Which solvable potential comes closest to a harmonic trap with a Gaussian dimple?

In the continuum in three dimensions, H = −½∇² + V(r) (ħ = 1, unit mass), with V(r) = r²/2 − 5e^(−2r²). With n radial nodes, bound the levels (n = 0, ℓ = 0), (n = 1, ℓ = 0), (n = 0, ℓ = 2) and (n = 2, ℓ = 0) by pointwise comparison with solvable potentials. Errors, in brackets, are relative to the kinetic energy.

Bounds are rounded outwards (lower ones down, upper ones up). Errors and the gap come from the printed numbers.

Let U be V plus the centrifugal term. If U − W ≥ c everywhere, min–max puts each level above c plus W's level, and U − W ≤ c puts it below. Each c is proved in interval arithmetic, for rounded parameters. Only some of the forms tried are listed. On each side the last is the best, leaving aside any that barely improves on a simpler one. Errors are measured from the middle of the node count's interval.

For n = 0, ℓ = 0, U = r²/2 − 5e^(−2r²), and a validated node count gives 0.0355 < E < 0.0356, with a kinetic energy near 1.65.
- The Coulomb form, W = ½[s(s − 1)/r² − b/r], has the level ½[−b²/(2n + 2s)²]. With s = 1 and b = 3.74: W = −1.87/r and U − W ≥ 0.817, tightest at r ≈ 0.53. Adding ½[−(3.74/2)²] ≈ −1.748 gives E ≥ −0.94 (59%).
- The Pöschl–Teller form, W = ½[α²s(s − 1)/sinh²(αr) − α²b(b + 1) sech²(αr)], has the level ½[−α²(b − s − 2n)²] if b > s + 2n. With α = 1.3, s = 1 and b = 2.33: W = −6.5562705 sech²(1.3r) and U − W ≥ 1.5013, tightest at r ≈ 1.2. Adding ½[−(1.3·1.33)²] ≈ −1.4947 gives E ≥ 0.006 (1.8%).
- From below, the search found no gain from moving s away from 1 in the Coulomb form.
- The oscillator form, W = ½[s(s − 1)/r² + b²r²], has the level ½[b(4n + 2s + 1)]. With s = 1 and b = 2.77: W = 3.83645r² and U − W ≤ −3.499, tightest at r ≈ 0.74. Adding ½[2.77·3] ≈ 4.155 gives E ≤ 0.66 (38%).
- The trigonometric Rosen–Morse form, W = ½[s(s − 1)α²/sin²(αr) − bα cot(αr)], has the level ½[−b²/(2n + 2s)² + α²(n + s)²] inside a wall at π/α. With α = 0.91, s = 1.56 and b = 6.57: W = 0.36171408/sin²(0.91r) − 2.98935 cot(0.91r) and U − W ≤ 1.571, tightest at r ≈ 0.30 and 1.0. Adding ½[1.4196² − (6.57/3.12)²] ≈ −1.209 gives E ≤ 0.37 (20%).
- From above, the search found no gain from moving s away from 1 in the oscillator form.
The gap is 22%. This is how far the two best curves lie from U:
r | 0.19 | 0.4 | 0.71 | 1.1 | 1.7
probability inside r | 2% | 15% | 50% | 83% | 98%
Pöschl–Teller, below | 0.037 | 0.008 | 0.014 | 0.003 | 0.236
trigonometric Rosen–Morse, above | 1.309 | 0.129 | 0.177 | 0.006 | 0.432

For n = 1, ℓ = 0, U = r²/2 − 5e^(−2r²), and a validated node count gives 2.812 < E < 2.813, with a kinetic energy near 1.87.
- Coulomb, with s = 1 and b = 7.38: W = −3.69/r and U − W ≥ 3.512, tightest at r ≈ 0.97. Adding ½[−(7.38/4)²] ≈ −1.70201 gives E ≥ 1.80 (54%).
- Pöschl–Teller, with α = 0.77, s = 0.93 and b = 4.52: W = −0.019298895/sinh²(0.77r) − 7.39654608 sech²(0.77r) and U − W ≥ 3.234, tightest at r ≈ 0.29 and 1.9. Adding ½[−(0.77·1.59)²] ≈ −0.749 gives E ≥ 2.48 (18%).
- Oscillator, with s = 1 and b = 1.01: W = 0.51005r² and U − W ≤ −0.039, tightest at r ≈ 1.9. Adding ½[1.01·7] ≈ 3.535 gives E ≤ 3.50 (37%).
- Trigonometric Rosen–Morse, with α = 0.82, s = 1.43 and b = 5.59: W = 0.20672938/sin²(0.82r) − 2.2919 cot(0.82r) and U − W ≤ 1.676, tightest at r ≈ 0.24, 1.3 and 2.4. Adding ½[1.9926² − (5.59/4.86)²] ≈ 1.324 gives E ≤ 3.00 (10%).

For n = 0, ℓ = 2, U = r²/2 − 5e^(−2r²) + 3/r², and a validated node count gives 3.3699 < E < 3.3700, with a kinetic energy near 1.93.
- Coulomb, with s = 3 and b = 10.6: W = 3/r² − 5.3/r and U − W ≥ 4.547, tightest at r ≈ 1.7. Adding ½[−(10.6/6)²] ≈ −1.561 gives E ≥ 2.98 (20%).
- Pseudoharmonic, with s = 2.42 and b = 0.912: W = 1.7182/r² + 0.415872r² and U − W ≥ 0.6544, tightest at r ≈ 0.86 and 1.9. Adding ½[0.912·5.84] ≈ 2.6630 gives E ≥ 3.317 (2.7%).
- Oscillator, with s = 3 and b = 1.01: W = 3/r² + 0.51005r² and U − W ≤ −0.039, tightest at r ≈ 1.9. Adding ½[1.01·7] ≈ 3.535 gives E ≤ 3.50 (6.7%).
- Trigonometric Rosen–Morse, with α = 0.73, s = 3.12 and b = 5.47: W = 1.76240688/sin²(0.73r) − 1.99655 cot(0.73r) and U − W ≤ 1.2139, tightest at r ≈ 1.3 and 2.4. Adding ½[2.2776² − (5.47/6.24)²] ≈ 2.2095 gives E ≤ 3.424 (2.8%).

For n = 2, ℓ = 0, U = r²/2 − 5e^(−2r²), and a validated node count gives 4.946 < E < 4.947, with a kinetic energy near 2.87.
- Coulomb, with s = 1 and b = 10.5: W = −5.25/r and U − W ≥ 4.517, tightest at r ≈ 1.7. Adding ½[−(10.5/6)²] ≈ −1.531 gives E ≥ 2.98 (69%).
- Pöschl–Teller, with α = 0.46, s = 0.89 and b = 9.4: W = −0.01035782/sinh²(0.46r) − 10.343008 sech²(0.46r) and U − W ≥ 6.555, tightest at r ≈ 0.29 and 2.5. Adding ½[−(0.46·4.51)²] ≈ −2.152 gives E ≥ 4.40 (19%).
- Oscillator, with s = 1 and b = 1: W = 0.5r² and U − W ≤ 0, tightest at r = ∞. Adding ½[1·11] ≈ 5.500 gives E ≤ 5.50 (19%).
- Trigonometric Rosen–Morse, with α = 0.74, s = 1.59 and b = 7.06: W = 0.25685178/sin²(0.74r) − 2.6122 cot(0.74r) and U − W ≤ 2.155, tightest at r ≈ 0.30, 1.1 and 2.8. Adding ½[2.6566² − (7.06/7.18)²] ≈ 3.0453 gives E ≤ 5.21 (9.2%).

By these comparisons, the step from (n = 1, ℓ = 0) up to (n = 0, ℓ = 2) is between 0.31 and 0.95, which proves their order.